An infinite trigonal-prismatic (1H) layer of ZnBr₂, with a cell of 7.1 bohr and model ions

The sheet has two axes of 7.1 bohr at 120°, and each cell holds Zn at (0, 0, 0) and Br at (1/3, 2/3, 3.05), (1/3, 2/3, −3.05), given as two fractions of those axes and a height z in bohr. The atoms are clamped model ions, with Z = 2, r_c = 0.9 for Zn, and Z = 7, r_c = 0.8 for Br. They repel as point charges, and attract an electron by −Z[erf(2r/r_c + 2) + erf(2r/r_c − 2)]/2r. Electrons, N = 16 per cell, move in all of three-dimensional space with kinetic energy p²/2 and repulsion 1/r (atomic units). Bound the ground-state energy per cell, e, in the limit of large periodic supercells.

Bounds are rounded outwards (lower ones down, upper ones up). Gaps and percentages come from the printed numbers.

From below. Replace the repulsion by erf(r/s)/r with s = 1.4, which is smaller and has a positive Fourier transform. Its energy then lies above its tangent at any reference charge (Onsager). Neutralize each ion by Gaussian clouds ∝ exp(−r²/w²), with the charges Zn 2 (w = 2.8); Br 7 (w = 1.6). The electrons become independent, and a cloud of charge q adds q erf(r/√(w² + s²))/r to its ion's potential, which makes it short-ranged:

r | 0.4 | 0.8 | 2 | 3 | 4
Zn | 0.43 | −0.24 | −0.37 | −0.12 | −0.035
Br | 2.3 | −0.83 | −0.64 | −0.11 | −0.014

The constants per cell are −N/(s√π) = −6.448 for the electrons' self-energy, −21.317 for the clouds', and 0.704 from the leftover repulsions Σqq′ erfc(d/√(w² + w′² + s²))/d between sites at distance d. They come from these pairs, at unrounded d:

pair | d | number per cell | energy
Zn–Br | 5.109 | 6 | 0.655
Br–Br | 6.100 | 1 | 0.010
Zn–Zn | 7.100 | 3 | 0.028
Br–Br | 7.100 | 6 | 0.007
Zn–Br | 8.747 | 6 | 0.004
others | – | – | 0.0001

Neumann walls can only lower the levels, so cut space at a centred slab of thickness 16. Outside it the potential exceeds −0.0015, so nothing there lies below the Fermi level, −0.151. Each screened ion's potential is negative from the walls on, so adding its mirror images lowers the potential inside and makes it periodic. Those bands are certified with 2629 cosine and plane waves, where a Schur complement for the others costs 0.0094, and on 64 k-points, where concavity in k costs 0.044. With both allowances they sum to at least −5.303, and the occupied ones, with all but the farthest waves' part of that complement, are:

band | parity | near k = 0 | sampled range | electrons | energy
1 | even in z | −0.707 | −0.707 to −0.693 | 2 | −1.395
2 | odd in z | −0.691 | −0.691 to −0.679 | 2 | −1.367
3 | even in z | −0.285 | −0.287 to −0.276 | 2 | −0.558
4 | even in z | −0.167 | −0.239 to −0.167 | 2 | −0.455
5 | odd in z | −0.177 | −0.235 to −0.174 | 2 | −0.426
6 | even in z | −0.167 | −0.228 to −0.167 | 2 | −0.390
7 | odd in z | −0.151 | −0.199 to −0.151 | 2 | −0.350
8 | odd in z | −0.151 | −0.162 to −0.151 | 2 | −0.317
The energies total −5.258. Concavity, the farthest waves and rounding take off another 0.045.

From above. Take Bloch orbitals that vanish on the walls (2508 waves, periodic parts frozen around each of 25 k-points). Confining the electric field to the slab can only raise its energy (Thomson), which bounds the electrostatics by an Ewald sum over mirror images, whose cores only repel. The freezing damps exchange at separation r by no more than a factor 1 − (r/16)², and what lies beyond is negative and dropped.

trial state | kinetic | ions and Hartree ≤ | exchange ≤ | e ≤ | time
unpolarized | 8.942 | −31.298 | −5.037 | −27.39 | 37 s

The lower bound depends on the clouds as follows, each with its own s. The sums list the three constants in the order above, and gaps are relative to the trial state's exchange energy.

clouds | s | constants + bands | e ≥ | gap to −27.39, over 5.037 | time
points (w = 0) | 2.2 | −4.103 − 26.158 + 0.018 − 5.561 | −35.81 | 167% | 14 s
Zn 2 (w = 2.8); Br 7 (w = 1.6) | 1.4 | −6.448 − 21.317 + 0.704 − 5.303 | −32.37 | 99% | 12 s

At fixed clouds, s trades two losses, measured here in the best trial state: the dropped repulsion erfc(r/s)/r, mirror images included, and the energy of the density's fluctuations about its mean.

s | dropped repulsion | fluctuations | constants + bands | e ≥
0.63 | 0.425 | 9.66 | −14.329 − 24.103 + 0.483 − 1.288 | −39.24
0.98 | 1.03 | 4.94 | −9.211 − 22.976 + 0.558 − 2.272 | −33.91
1.4 | 2.07 | 2.68 | −6.448 − 21.317 + 0.704 − 5.303 | −32.37
1.8 | 3.30 | 1.67 | −5.015 − 19.641 + 0.917 − 9.163 | −32.91
2.1 | 4.34 | 1.24 | −4.299 − 18.414 + 1.139 − 12.269 | −33.85

The walls can also be moved in. The spreads are the electrons' uncertified rms z.

slab | potential outside ≥ | e ≥ (Neumann) | spread | e ≤ (Dirichlet) | spread
12 | −0.13 | −32.55 | 3.21 | −27.14 | 3.05
14 | −0.016 | −32.39 | 3.16 | −27.36 | 3.11
16 | −0.0015 | −32.37 | 3.14 | −27.39 | 3.14

So −32.37 ≤ e ≤ −27.39, a gap of 0.311 per electron. Per cell it is 99% of the trial exchange energy and 18% of the upper bound's size. Narrowing the slab to 12 costs 0.18 below and 0.25 above. At s = 1.4 the two losses make up 41.6% and 53.8% of the gap, and the band sum's allowances 1.1%, which leaves 3.5% for the rest.